Which operators carry a lower bound: one C–H σ bond and two Si–C σ bonds of dimethylsilane with its C1–Si and Si–C3 bonds stretched to 2.15 Å

Dimethylsilane (C₂H₈Si, SMILES C[SiH2]C, with its heavy atoms numbered from the left), with its C1–Si and Si–C3 bonds stretched from 1.90 to 2.15 Å. Bond lengths in Å: C1–H5 1.09. We keep 6 electrons in 6 atom-centred combinations of RHF/6-31G* orbitals, and freeze the other 28. They are 1 = sp(C1→H5), 2 = s(H5), 3 = sp(C1→Si), 4 = sp(Si→C1), 5 = sp(Si→C3), 6 = sp(C3→Si).

Let a_p and b_p remove an up and a down electron from orbital p, and E_pq = a_p†a_q + b_p†b_q. Then H = Σ h_pq E_pq + ½ Σ (pq|rs) (E_pq E_rs − δ_qr E_ps) is defined by these rounded integrals, with h_pq = h_qp and (pq|rs) = (qp|rs) = (rs|pq). Any others are set to zero. That can drop small repulsion integrals, apart from their mean field, which we add to h. With that and the rounding, this H is only a model of the active space. Energies are in millihartree.
h11 = −2193, h22 = −1779, h33 = −2214, h44 = −1745, h55 = −1637, h66 = −1620, h12 = −417, h13 = −150, h14 = −37, h15 = −10, h16 = 6, h23 = −44, h24 = −39, h25 = 3, h26 = −3, h34 = −249, h35 = 6, h36 = −2, h45 = −152, h46 = −8, h56 = −253
(11|11) = 784, (11|22) = 493, (11|33) = 595, (11|44) = 286, (11|55) = 212, (11|66) = 164, (22|22) = 817, (22|33) = 357, (22|44) = 217, (22|55) = 178, (22|66) = 150, (33|33) = 696, (33|44) = 356, (33|55) = 251, (33|66) = 184, (44|44) = 463, (44|55) = 372, (44|66) = 251, (55|55) = 463, (55|66) = 356, (66|66) = 696
(12|12) = 14, (13|13) = 57, (14|14) = 4, (23|23) = 6, (34|34) = 15, (45|45) = 38, (56|56) = 15
(11|12) = 4, (11|13) = 25, (11|14) = 15, (11|15) = −5, (11|16) = 3, (11|23) = 7, (11|34) = −8, (11|35) = −10, (11|45) = 16, (11|56) = −3, (22|12) = 24, (22|13) = 18, (22|14) = 13, (22|23) = −19, (22|24) = −4, (22|25) = −5, (22|35) = −5, (22|45) = 15, (33|12) = −18, (33|13) = 27, (33|14) = 5, (33|23) = 19, (33|34) = 12, (33|35) = −11, (33|45) = 16, (33|56) = −4, (44|12) = −3, (44|13) = 14, (44|14) = −5, (44|23) = 10, (44|24) = −4, (44|34) = 28, (44|35) = −3, (44|45) = 22, (44|46) = 3, (55|13) = 10, (55|14) = −3, (55|23) = 6, (55|24) = −3, (55|35) = 3, (55|45) = 22, (55|46) = −3, (55|56) = 28, (66|13) = 8, (66|15) = −3, (66|23) = 3, (66|34) = −4, (66|45) = 16, (66|46) = −11, (66|56) = 12
(12|13) = 6, (12|23) = −3, (13|14) = −3, (13|23) = −4, (13|34) = 4, (13|45) = 5, (34|45) = 4, (35|45) = −4, (45|46) = −4, (45|56) = 4

E₀ is the lowest energy of this finite-basis H for 6 electrons with total spin 0. ⟨H⟩ is linear in the moments γ_pq = ⟨E_pq⟩ and Γ(pq|rs) = ⟨E_pq E_rs⟩ − δ_qr γ_ps, the spin-free one- and two-electron reduced density matrices (RDMs). As H is real, we can take the state to be real, with γ_pq = γ_qp and Γ(pq|rs) = Γ(rs|pq) = Γ(qp|sr). Minimizing ⟨H⟩ over all values of the moments that meet a chosen set of necessary conditions is a semidefinite program, and gives a lower bound (the variational 2-RDM method, or bootstrap).

Our operators are the excitations E_pq, the triplet excitations M_pq = √6 b_p†a_q, the singlet pairs S_pq = b_q a_p + b_p a_q, the triplet pairs T_pq = √6 a_q a_p, the hole pairs S† and T†, and c_p = √2 a_p and c†. The square roots only clear fractions. Averaging a state over all directions of its spin leaves γ and Γ unchanged, so we always do so, for trial states too. Then γ and Γ determine the averages of our operators' products. Normal ordering gives
⟨M_pq†M_rs⟩ = 3δ_pr γ_qs − Γ(qp|rs) − 2Γ(qs|rp)
⟨S_pq†S_rs⟩ = Γ(pr|qs) + Γ(ps|qr)
⟨T_pq†T_rs⟩ = Γ(pr|qs) − Γ(ps|qr)
For holes, add 2δ_pq w_rs + 2δ_rs w_pq − δ_ps w_rq − δ_rq w_ps to each Γ(pq|rs), where w = δ − γ.

The N-representability conditions that we impose are:
- Sum rules, two for the number of electrons and one for the total spin: R = Σ γ_pp − 6, R_pq = Σ_r Γ(pq|rr) − 5γ_pq and V_pq = Σ_r Γ(pr|rq) + γ_pq are zero.
- Box bounds: 0 ≤ γ_pp ≤ 2, 0 ≤ Γ(pp|qq) ≤ 4, and any other γ is within ±1 and Γ within ±2.
- ⟨A†A⟩ ≥ 0 for each single operator A above.
- The square O†O has ⟨O†O⟩ ≥ 0 for every real combination O of the operators in a chosen basis, so that their moment matrix ⟨A†B⟩ is positive semidefinite. It has a block for each type of operator, and the constant 1 counts as type E. Complete blocks give the P (S, T), Q (S†, T†) and G (E, M) conditions.

This H is small enough to diagonalize, so we do that first. To make a trial state, we take the main kets of the exact lowest state, and optimize and round their amplitudes. This trial state, which we don't normalize, gives an upper bound. In its kets, pq creates the singlet pair a_p†b_q† + a_q†b_p†, and pp creates a_p†b_p†.
ψ = 50|12 34 66⟩ + 49|12 33 56⟩ + 49|12 33 66⟩ + 49|12 34 56⟩ + 47|11 34 66⟩ + 46|11 34 56⟩ + 43|11 33 56⟩ + 43|11 33 66⟩ + 40|22 33 56⟩ + 38|22 33 66⟩ + 35|22 34 56⟩ + 35|22 34 66⟩ + 33|11 44 66⟩ + 32|12 33 55⟩ + 31|11 44 56⟩ + 31|12 44 66⟩ + 30|12 34 55⟩ + 29|12 44 56⟩ + 28|11 34 55⟩ + 27|11 33 55⟩ + 26|22 33 55⟩ + 22|22 34 55⟩ + 20|22 44 66⟩ + 19|22 44 56⟩ + 18|11 44 55⟩ + 17|12 44 55⟩ + 11|22 44 55⟩ − 6|11 36 55⟩ + 5|11 35 66⟩ − 5|11 36 44⟩ + 5|12 33 46⟩ + 5|12 35 66⟩ − 5|12 36 44⟩ − 5|12 36 55⟩ + 4|11 33 46⟩ + 4|22 33 46⟩ − 4|22 36 44⟩ − 4|22 36 55⟩ − 3|11 35 44⟩ + 3|11 45 66⟩ − 3|11 46 55⟩ + 3|12 33 45⟩ − 3|12 35 44⟩ − 3|12 46 55⟩ + 3|22 35 66⟩ + 2|11 33 45⟩ + 2|12 45 66⟩ + 2|13 24 56⟩ + 2|13 24 66⟩ + 2|22 33 45⟩ − 2|22 35 44⟩
Its energy is U ≈ −8275.831, and its correlation energy, counted from the determinant of its most occupied natural orbitals, is 41. The orbitals hold 1.10, 0.90, 1.19, 0.81, 0.81 and 1.19 electrons. By the gap we mean U minus the lower bound, and by a gain or loss a rise or fall of the lower bound. We also use E₀ to judge our progress and decide when to stop.

We start with all 157 operators in the basis. The bound is then −8279.12, and the gap is 3.29. Adding the T1 and T2 conditions as well, ⟨O†O + OO†⟩ ≥ 0 for every cubic O, would leave 1.608. The question is which of our operators the bound needs, if we let the gap grow to a limit of about 12. Choices are made before rounding, and ties or very near ties are broken arbitrarily. Gains, losses and computed bounds follow from the rounded gaps, so a very small gain or loss shows as zero. Moments, matrix entries, weights and other diagnostics are each rounded from unrounded values, so they can disagree in the last digits, or show as zero when small. Numbers are computed in floating point unless they are called proved. Proved bounds are rounded outwards, and the windows between them come from the printed numbers, as do percentages. By the minimizer we mean the optimal moments, taken near their analytic centre if they aren't unique.

Leaving aside the smallest blocks:
block | operators | gap without it | gap with no other block
E | 37 | 49.4 | 72.1
M | 36 | 7.69 | 303
S | 21 | 4.69 | 2130
S† | 21 | 4.72 | 1684
T | 15 | 3.33 | 3362
T† | 15 | 3.31 | 3200

The dual solution is a certificate: it writes ⟨H⟩ as the bound plus nonnegative terms, such as weighted squares. A term's slack is its value in ψ, so the slacks add up to the gap and show where the bound, or ψ, falls short. In a tight certificate, an operator's square can therefore have a large weight only if the operator nearly annihilates ψ. A certificate's split into squares isn't unique, so squares that we quote in different places can come from different splits.

These are some of the certificate's main squares:
weight | operator | slack
717 | E11 + 0.63 E33 + 0.61 E22 − 2.82 + … | 0.48
416 | E22 + 0.47 E12 − 0.37 E21 − 1.46 + … | 0.29
267 | E44 + 0.4 E33 + 0.4 E55 − 1.8 + … | 0.27
96 | M55 + 0.5 M66 + 0.42 M33 − 0.32 M56 + … | 0.18
64 | M11 − 0.72 M12 + 0.51 M21 + 0.17 M33 + … | 0.18
41 | M44 + 0.58 M33 + 0.38 M66 + 0.29 M34 + … | 0.16
The sum E11 + E22 counts the electrons in sp(C1→H5) and s(H5) together, and that number fluctuates much less than its parts: its variance is 0 in ψ, against 0.41 for E11 alone.
The operator E22 − 0.9 E21 takes an electron from the antibonding combination of s(H5) and sp(C1→H5), φ2 − 0.9φ1 (where φ_p is orbital p), which holds only 0.018 electrons. So its square averages to only 0.048 in ψ, against 1.2 for E22 alone.
The sum E33 + E44 counts the electrons in sp(C1→Si) and sp(Si→C1) together, and that number fluctuates much less than its parts: its variance is 0.010 in ψ, against 0.38 for E44 alone.

Losses from leaving out sum rules instead: the R_pp → 0.00; the other R_pq → 0.00; the spin rules → 0.04; all but R → 0.10.

We first remove the whole of blocks T†, c and c†, which leaves a gap of 3.31. We then try removing each operator in turn, and drop E25, E66, M22, M61, S15, S16, S25, S26, S16†, S24†, S26†, S35†, T13, T14, T15, T23 and T26, which add little. That leaves a gap of 3.37. From here we remove one operator at a time. Removing an operator is like adding an infinite ε to its diagonal entry in the moment matrix. As ε grows, the bound falls at the rate Z, the operator's diagonal entry in the certificate's Gram matrix. But Z shrinks as other operators take over, at first over the range r = −Z/(dZ/dε). So Zr is a rough guide to the loss. It is usually too low, and far too low if the others can't take over fully. One extra solve gives Z and r for every operator, from the interior-point solver's Hessian on the central path at a barrier weight of gap/200. The first time, we try every removal by solving again. After that we try the four with the least Zr, five at random, and those that lost least when last tried. We take the one that loses least, and the tables show it with a random sample of the others that we tried.

Next we remove these, with the gap after each: S14† → 3.38; S15† → 3.38; T46 → 3.38; S46† → 3.38; S14 → 3.39; S13 → 3.39; S23 → 3.40; T24 → 3.41; M52 → 3.41; T25 → 3.42; S23† → 3.43; S13† → 3.43; T16 → 3.44; T35 → 3.46; T45 → 3.47; M41 → 3.48; M16 → 3.49; M42 → 3.52; M54 → 3.54.

With 94 operators left, the gap is 3.54. We try 12 removals, and show 6.
operator | Z | r | Zr | loss
E11 | 669 | 0.0033 | 2.2 | 118.9
E13 | 42 | 0.012 | 0.50 | 1.28
M24 | 1.5 | 0.023 | 0.035 | 0.03
M46 | 0.91 | 0.045 | 0.041 | 0.06
S66 | 8.4 | 0.0030 | 0.025 | 0.03
S44† | 10 | 0.0082 | 0.082 | 0.30
We remove M24, which moves an electron from sp(Si→C1) to s(H5) and flips its spin.

Next we remove these, with the gap after each: M45 → 3.59; S66 → 3.61.

With 91 operators left, the gap is 3.61. We try 14 removals, and show 7.
operator | Z | r | Zr | loss
E11 | 693 | 0.0043 | 3.0 | 179.0
E51 | 1.9 | 0.019 | 0.036 | 0.11
M23 | 0.48 | 0.064 | 0.031 | 0.02
S24 | 0.16 | 0.25 | 0.040 | 0.04
S33† | 23 | 0.0083 | 0.19 | 0.68
S45† | 1.7 | 0.033 | 0.056 | 0.08
T34 | 31 | 0.0093 | 0.29 | 0.47
We remove M23, which moves an electron from sp(C1→Si) to s(H5) and flips its spin.

Next we remove S24, which leaves a gap of 3.68.

With 89 operators left, the gap is 3.68. We try 10 removals, and show 7.
operator | Z | r | Zr | loss
E26 | 1.1 | 0.023 | 0.025 | 0.11
E61 | 1.6 | 0.016 | 0.026 | 0.09
M15 | 0.53 | 0.048 | 0.025 | 0.05
M26 | 0.36 | 0.12 | 0.043 | 0.09
M55 | 82 | 0.0058 | 0.48 | 0.66
M62 | 0.33 | 0.090 | 0.030 | 0.04
S55 | 19 | 0.0052 | 0.10 | 0.71
We remove M62, which moves an electron from s(H5) to sp(C3→Si) and flips its spin.

Next we remove S35, which leaves a gap of 3.76.

With 87 operators left, the gap is 3.76. We try 11 removals, and show 7.
operator | Z | r | Zr | loss
E53 | 3.1 | 0.021 | 0.065 | 0.17
M15 | 0.57 | 0.045 | 0.026 | 0.06
M26 | 0.27 | 0.11 | 0.030 | 0.06
M63 | 1.1 | 0.051 | 0.056 | 0.09
S36 | 0.89 | 0.033 | 0.029 | 0.07
S46 | 1.3 | 0.016 | 0.021 | 0.04
S36† | 1.1 | 0.025 | 0.028 | 0.05
We remove S46, which takes a singlet pair from sp(Si→C1) and sp(C3→Si).
The new minimizer has Γ(24|26) = 0.008 (0.000 in ψ; coefficient 0 in ⟨H⟩) and Γ(45|54) = −0.348 (−0.321 in ψ; coefficient 38 in ⟨H⟩, counting every term with this moment). For A = S22, B = S45, C = S12 and D = S46,
⟨A†A⟩ = 2Γ(22|22) = 0.631
⟨A†B⟩ = 2Γ(24|25) = −0.005, ⟨B†B⟩ = Γ(44|55) + Γ(45|54) = 0.295
⟨A†C⟩ = 2Γ(12|22) = 0.855, ⟨B†C⟩ = Γ(14|25) + Γ(15|24) = 0.004, ⟨C†C⟩ = Γ(11|22) + Γ(12|21) = 1.166
⟨A†D⟩ = 2Γ(24|26) = 0.016, ⟨B†D⟩ = Γ(44|56) + Γ(45|64) = 0.381, ⟨C†D⟩ = Γ(14|26) + Γ(16|24) = −0.016, ⟨D†D⟩ = Γ(44|66) + Γ(46|64) = 0.519
So O = A + 0.8B − 0.7C − 0.6D has ⟨O†O⟩ = −0.030, against 0.018 in ψ.

With 86 operators left, the gap is 3.80. We try 10 removals, and show 8.
operator | Z | r | Zr | loss
E26 | 1.3 | 0.022 | 0.029 | 0.16
M15 | 0.56 | 0.046 | 0.026 | 0.05
M26 | 0.28 | 0.10 | 0.028 | 0.05
M31 | 0.65 | 0.072 | 0.047 | 0.13
S36 | 0.70 | 0.052 | 0.036 | 0.05
S36† | 1.1 | 0.026 | 0.029 | 0.06
S56† | 22 | 0.0037 | 0.081 | 0.33
T34 | 30 | 0.0083 | 0.25 | 0.41
We remove S36, which takes a singlet pair from sp(C1→Si) and sp(C3→Si).
The new minimizer has Γ(23|26) = −0.008 (0.000 in ψ; coefficient 0 in ⟨H⟩) and Γ(22|22) = 0.315 (0.320 in ψ). For A = S22, B = S12, C = S45 and D = S36,
⟨A†A⟩ = 2Γ(22|22) = 0.6307
⟨A†B⟩ = 2Γ(12|22) = 0.8546, ⟨B†B⟩ = Γ(11|22) + Γ(12|21) = 1.1663
⟨A†C⟩ = 2Γ(24|25) = −0.0002, ⟨B†C⟩ = Γ(14|25) + Γ(15|24) = 0.0022, ⟨C†C⟩ = Γ(44|55) + Γ(45|54) = 0.296
⟨A†D⟩ = 2Γ(23|26) = −0.0167, ⟨B†D⟩ = Γ(13|26) + Γ(16|23) = 0.0176, ⟨C†D⟩ = Γ(34|65) + Γ(35|64) = 0.421, ⟨D†D⟩ = Γ(33|66) + Γ(36|63) = 0.677
So O = A − 0.74B − 0.4C + 0.3D has ⟨O†O⟩ = −0.0046, against 0.013 in ψ.

With 85 operators left, the gap is 3.85. We try 10 removals, and show 9.
operator | Z | r | Zr | loss
E42 | 27 | 0.013 | 0.35 | 2.42
E52 | 1.8 | 0.018 | 0.032 | 0.10
M15 | 0.57 | 0.045 | 0.026 | 0.05
M26 | 0.33 | 0.10 | 0.033 | 0.06
M33 | 51 | 0.0039 | 0.20 | 0.27
M43 | 12 | 0.020 | 0.24 | 0.63
M66 | 46 | 0.0036 | 0.17 | 0.37
S33† | 25 | 0.0093 | 0.23 | 0.77
S36† | 1.0 | 0.026 | 0.026 | 0.06
We remove M15, which moves an electron from sp(Si→C3) to sp(C1→H5) and flips its spin.
The new minimizer has γ25 = 0.015 (0.000 in ψ; coefficient 6 in ⟨H⟩) and Γ(11|15) = 0.011 (0.000 in ψ; coefficient −10 in ⟨H⟩). For A = M12, B = M11, C = M15 and D = M25,
⟨A†A⟩ = 3γ22 − 2Γ(11|22) − Γ(12|21) = 0.9456
⟨A†B⟩ = 3γ12 − 3Γ(11|12) = 1.2831, ⟨B†B⟩ = 3γ11 − 3Γ(11|11) = 1.7507
⟨A†C⟩ = 3γ25 − 2Γ(11|25) − Γ(12|51) = 0.0259, ⟨B†C⟩ = 3γ15 − 3Γ(11|15) = 0.0240, ⟨C†C⟩ = 3γ55 − 2Γ(11|55) − Γ(15|51) = 1.109
⟨A†D⟩ = −3Γ(12|52) = 0.0026, ⟨B†D⟩ = −Γ(11|25) − 2Γ(12|51) = −0.0244, ⟨C†D⟩ = −2Γ(12|55) − Γ(15|52) = −1.186, ⟨D†D⟩ = 3γ55 − 2Γ(22|55) − Γ(25|52) = 1.332
So O = A − 0.73B − 0.4C − 0.4D has ⟨O†O⟩ = −0.0068, against 0.015 in ψ.

Next we remove S25†, which leaves a gap of 3.93.

With 83 operators left, the gap is 3.93. We try 15 removals, and show 8.
operator | Z | r | Zr | loss
E15 | 2.6 | 0.022 | 0.057 | 0.41
E31 | 44 | 0.014 | 0.62 | 2.57
E52 | 1.9 | 0.017 | 0.032 | 0.13
M55 | 82 | 0.0064 | 0.52 | 0.74
M64 | 0.63 | 0.062 | 0.039 | 0.07
S36† | 1.0 | 0.027 | 0.027 | 0.07
S45† | 1.7 | 0.042 | 0.071 | 0.13
S66† | 31 | 0.0035 | 0.11 | 0.13
We remove S36†, which puts a singlet pair into sp(C1→Si) and sp(C3→Si).
The new minimizer has Γ(16|23) = 0.019 (0.000 in ψ; coefficient 0 in ⟨H⟩) and Γ(36|63) = −0.715 (−0.693 in ψ; coefficient 0 in ⟨H⟩). For A = S11†, B = S12†, C = S36† and D = S45†,
⟨A†A⟩ = 4 − 4γ11 + 2Γ(11|11) = 0.6312
⟨A†B⟩ = −2γ12 + 2Γ(11|12) = −0.8554, ⟨B†B⟩ = 2 − γ11 − γ22 + Γ(11|22) + Γ(12|21) = 1.167
⟨A†C⟩ = 2Γ(13|16) = 0.0043, ⟨B†C⟩ = Γ(13|26) + Γ(16|23) = 0.026, ⟨C†C⟩ = 2 − γ33 − γ66 + Γ(33|66) + Γ(36|63) = 0.306
⟨A†D⟩ = 2Γ(14|15) = −0.001, ⟨B†D⟩ = Γ(14|25) + Γ(15|24) = −0.004, ⟨C†D⟩ = Γ(34|65) + Γ(35|64) = 0.422, ⟨D†D⟩ = 2 − γ44 − γ55 + Γ(44|55) + Γ(45|54) = 0.670
So O = A + 0.74B − 0.5C + 0.3D has ⟨O†O⟩ = −0.011, against 0.016 in ψ.

Next we remove these, with the gap after each: M64 → 4.06; E52 → 4.12; M63 → 4.23; M31 → 4.36; M32 → 4.43; M46 → 4.52.

With 76 operators left, the gap is 4.52. We try 12 removals, and show 9.
operator | Z | r | Zr | loss
E23 | 16 | 0.032 | 0.51 | 3.46
E46 | 2.9 | 0.024 | 0.070 | 0.12
E51 | 1.5 | 0.033 | 0.050 | 0.60
M25 | 0.73 | 0.11 | 0.080 | 19.96
M36 | 0.52 | 0.12 | 0.062 | 0.22
M51 | 0.051 | 1.8 | 0.092 | 0.13
S22 | 15 | 0.0059 | 0.089 | 0.17
S22† | 8.4 | 0.0070 | 0.059 | 0.23
T56 | 11 | 0.0052 | 0.057 | 0.11
We remove T56, which takes a triplet pair from sp(Si→C3) and sp(C3→Si).
The new minimizer has Γ(35|46) = 0.037 (0.006 in ψ; coefficient 0 in ⟨H⟩), Γ(33|44) = 0.596, Γ(34|43) = 0.580, Γ(36|45) = 0.003, Γ(55|66) = 0.595 and Γ(56|65) = 0.580. For O = T34 − T56,
⟨O†O⟩ = [Γ(33|44) − Γ(34|43)] + [Γ(55|66) − Γ(56|65)] − 2[Γ(35|46) − Γ(36|45)] = 0.016 + 0.015 − 0.068 = −0.037, against 0.0054 in ψ.

Next we remove these, with the gap after each: M51 → 4.77; S22 → 4.94; E46 → 5.14.

With 72 operators left, the gap is 5.14. We try 14 removals, and show 9.
operator | Z | r | Zr | loss
E26 | 2.4 | 0.020 | 0.048 | 0.37
E62 | 2.8 | 0.018 | 0.050 | 0.33
M11 | 82 | 0.049 | 4.0 | 3.23
M26 | 0.55 | 0.15 | 0.083 | 0.37
M36 | 0.55 | 0.12 | 0.066 | 0.26
M66 | 38 | 0.0053 | 0.20 | 0.88
S45 | 1.3 | 0.18 | 0.23 | 0.32
S22† | 6.8 | 0.010 | 0.068 | 0.21
S66† | 22 | 0.0062 | 0.14 | 0.13
We remove S66†, which puts a singlet pair into sp(C3→Si).
The new minimizer has Γ(36|36) = −0.034 (0.001 in ψ; coefficient 0 in ⟨H⟩). For A = S66†, B = S33†, C = S56† and D = S44†,
⟨A†A⟩ = 4 − 4γ66 + 2Γ(66|66) = 0.442
⟨A†B⟩ = 2Γ(36|36) = −0.068, ⟨B†B⟩ = 4 − 4γ33 + 2Γ(33|33) = 0.445
⟨A†C⟩ = −2γ56 + 2Γ(56|66) = −0.721, ⟨B†C⟩ = 2Γ(35|36) = 0.002, ⟨C†C⟩ = 2 − γ55 − γ66 + Γ(55|66) + Γ(56|65) = 1.18
⟨A†D⟩ = 2Γ(46|46) = 0, ⟨B†D⟩ = 2Γ(34|34) = 0.717, ⟨C†D⟩ = 2Γ(45|46) = −0.01, ⟨D†D⟩ = 4 − 4γ44 + 2Γ(44|44) = 1.20
So O = A + 0.9B + 0.6C − 0.5D has ⟨O†O⟩ = −0.10, against 0.025 in ψ.

With 71 operators left, the gap is 5.27. We try 12 removals, and show 6.
operator | Z | r | Zr | loss
E51 | 1.6 | 0.038 | 0.061 | 0.84
E65 | 50 | 0.026 | 1.3 | 4.11
M13 | 0.80 | 0.13 | 0.10 | 0.20
M35 | 0.86 | 0.066 | 0.057 | 0.27
M53 | 0.46 | 1.4 | 0.64 | 0.94
S22† | 6.9 | 0.011 | 0.076 | 0.21
We remove M13, which moves an electron from sp(C1→Si) to sp(C1→H5) and flips its spin.
The new minimizer has Γ(13|64) = 0.04 (0.00 in ψ; coefficient 0 in ⟨H⟩) and Γ(13|54) = −0.025 (0.000 in ψ; coefficient 10 in ⟨H⟩). For A = M35, B = M14, C = M36 and D = M13,
⟨A†A⟩ = 3γ55 − 2Γ(33|55) − Γ(35|53) = 0.937
⟨A†B⟩ = −2Γ(13|54) − Γ(14|53) = 0.075, ⟨B†B⟩ = 3γ44 − 2Γ(11|44) − Γ(14|41) = 1.030
⟨A†C⟩ = 3γ56 − 2Γ(33|56) − Γ(35|63) = 1.144, ⟨B†C⟩ = −2Γ(13|64) − Γ(14|63) = −0.073, ⟨C†C⟩ = 3γ66 − 2Γ(33|66) − Γ(36|63) = 1.498
⟨A†D⟩ = −3Γ(13|53) = 0.011, ⟨B†D⟩ = 3γ34 − 2Γ(11|34) − Γ(13|41) = 1.264, ⟨C†D⟩ = −3Γ(13|63) = −0.068, ⟨D†D⟩ = 3γ33 − 2Γ(11|33) − Γ(13|31) = 1.672
So O = A − 0.9B − 0.8C + 0.66D has ⟨O†O⟩ = −0.027, against 0.11 in ψ.

With 70 operators left, the gap is 5.47. We try 11 removals, and show 8.
operator | Z | r | Zr | loss
E11 | 733 | 0.010 | 7.3 | 331
E16 | 7.7 | 0.024 | 0.18 | 1.42
E26 | 2.4 | 0.021 | 0.050 | 0.35
E61 | 2.5 | 0.025 | 0.063 | 0.96
E62 | 2.7 | 0.019 | 0.051 | 0.29
M36 | 0.56 | 0.12 | 0.067 | 0.27
S34† | 36 | 0.015 | 0.54 | 1.60
T36 | 0.16 | 1.0 | 0.16 | 0.23
We remove T36, which takes a triplet pair from sp(C1→Si) and sp(C3→Si).
The new minimizer has Γ(14|23) = 0.031 (0.000 in ψ; coefficient 0 in ⟨H⟩). For A = T34, B = T12 and C = T36,
⟨A†A⟩ = Γ(33|44) − Γ(34|43) = 0.017
⟨A†B⟩ = Γ(13|24) − Γ(14|23) = −0.005, ⟨B†B⟩ = Γ(11|22) − Γ(12|21) = 0.002
⟨A†C⟩ = Γ(33|46) − Γ(34|63) = 0.208, ⟨B†C⟩ = Γ(13|26) − Γ(16|23) = 0.01, ⟨C†C⟩ = Γ(33|66) − Γ(36|63) = 2.12
So O = A + 0.6B − 0.1C has ⟨O†O⟩ = −0.010, against 0.0030 in ψ.

Next we remove these, with the gap after each: E62 → 5.81; M14 → 5.90; S22† → 6.02.

With 66 operators left, the gap is 6.02. We try 11 removals, and show 9.
operator | Z | r | Zr | loss
E26 | 2.5 | 0.031 | 0.078 | 0.47
E55 | 203 | 0.0077 | 1.6 | 85.4
E64 | 13 | 0.035 | 0.46 | 58.6
M26 | 0.38 | 0.17 | 0.065 | 0.39
M35 | 0.84 | 0.062 | 0.052 | 0.21
M53 | 0.50 | 1.5 | 0.75 | 1.18
S33 | 13 | 0.019 | 0.25 | 0.65
S45 | 1.2 | 0.18 | 0.22 | 0.35
T12 | 50 | 0.0050 | 0.25 | 0.19
We remove T12, which takes a triplet pair from sp(C1→H5) and s(H5).
The new minimizer has Γ(14|23) = 0.04 (0.00 in ψ; coefficient 0 in ⟨H⟩). For A = T12 and B = T34,
⟨A†A⟩ = Γ(11|22) − Γ(12|21) = 0
⟨A†B⟩ = Γ(13|24) − Γ(14|23) = −0.012, ⟨B†B⟩ = Γ(33|44) − Γ(34|43) = 0.017
So O = A + 0.5B has ⟨O†O⟩ = −0.0078, against 0.0046 in ψ.

Next we remove these, with the gap after each: T34 → 6.21; M35 → 6.42; M26 → 6.76; E26 → 6.87; S12 → 7.28; S11 → 7.49; S33 → 7.50.

With 58 operators left, the gap is 7.50. We try 18 removals, and show 6.
operator | Z | r | Zr | loss
E35 | 8.1 | 0.024 | 0.19 | 2.87
E51 | 2.0 | 0.045 | 0.090 | 2.45
M25 | 0.21 | 3.1 | 0.65 | 19.53
S45 | 1.3 | 0.24 | 0.31 | 0.45
S56 | 3.8 | 0.053 | 0.20 | 1.24
S12† | 11 | 0.021 | 0.23 | 0.61
We remove S45, which takes a singlet pair from sp(Si→C1) and sp(Si→C3).

Next we remove these, with the gap after each: S12† → 8.59; M43 → 9.33; S34 → 10.25.

With 54 operators left, the gap is 10.25. We try 11 removals, and show 6.
operator | Z | r | Zr | loss
E32 | 30 | 0.057 | 1.7 | 22.1
E41 | 11 | 0.10 | 1.1 | 8.98
M25 | 0.21 | 3.0 | 0.63 | 19.54
M34 | 23 | 0.064 | 1.5 | 4.68
M36 | 0.29 | 1.1 | 0.32 | 1.02
S44 | 0.67 | 0.31 | 0.21 | 0.12
We remove S44, which takes a singlet pair from sp(Si→C1).

Next we remove these, with the gap after each: S55 → 10.37; S56 → 10.37; M36 → 11.31.

Every removal that we try now would take the gap past our limit, so we stop. A check of all the removals shows that the cheapest, of M53, would raise it to 12.89. We end with these 50 operators, for which the bound is −8287.14 and the gap is 11.31:
Block E: all but E25, E26, E46, E52, E62 and E66
Block M: M11, M12, M21, M25, M33, M34, M44, M53, M55, M56, M65, M66
Block S†: S11†, S33†, S34†, S44†, S45†, S55†, S56†

Losses don't add. Two operators that can stand in for each other lose more together than the sum, and two that need each other lose less. We try a random 40 of the 834 pairs that share an orbital or a block. These are the three that lose most relative to the sum, the two that lose least, and two more at random:
A | B | without A | without B | without both
E11 | E42 | 751 | 15.07 | 775
E14 | E65 | 10.34 | 9.61 | 24.9
E16 | E54 | 4.16 | 20.2 | 27.2
E34 | E42 | 28.1 | 15.07 | 53.6
E44 | E55 | 263.4 | 148.1 | 333
E56 | M56 | 7.32 | 6.27 | 58.1
M33 | M44 | 12.30 | 14.57 | 20.5

The sum-of-squares certificate for the conditions that we chose, rounded to rational numbers and verified in exact arithmetic, proves E₀ ≥ −8287.15. These are some of its main squares:
weight | operator | slack
901 | E11 + 0.66 E22 + 0.59 E33 − 2.84 + … | 0.7
383 | E22 + 0.45 E12 − 0.38 E21 − 1.56 + … | 0.6
255 | E44 + 0.59 E33 + 0.58 E55 − 2.13 + … | 0.6
97 | M11 − 0.64 M12 + 0.58 M21 + 0.26 M33 + … | 0.2
72 | M55 + 0.55 M66 + 0.52 M65 + 0.44 M33 + … | 0.3
64 | S34† + 0.75 S44† + 0.48 S33† + 0.12 S45† + … | 1.0
The sum E11 + E22 counts the electrons in sp(C1→H5) and s(H5) together, and that number fluctuates much less than its parts: its variance is 0 in ψ, against 0.41 for E22 alone.

With the trial state, we have proved −8287.15 ≤ E₀ ≤ −8275.83, a window of 11.32, or 28% of ψ's correlation energy. Our earlier diagonalization gave E₀ ≈ −8277.42, so the lower bound is off by 9.73 and the upper by 1.59.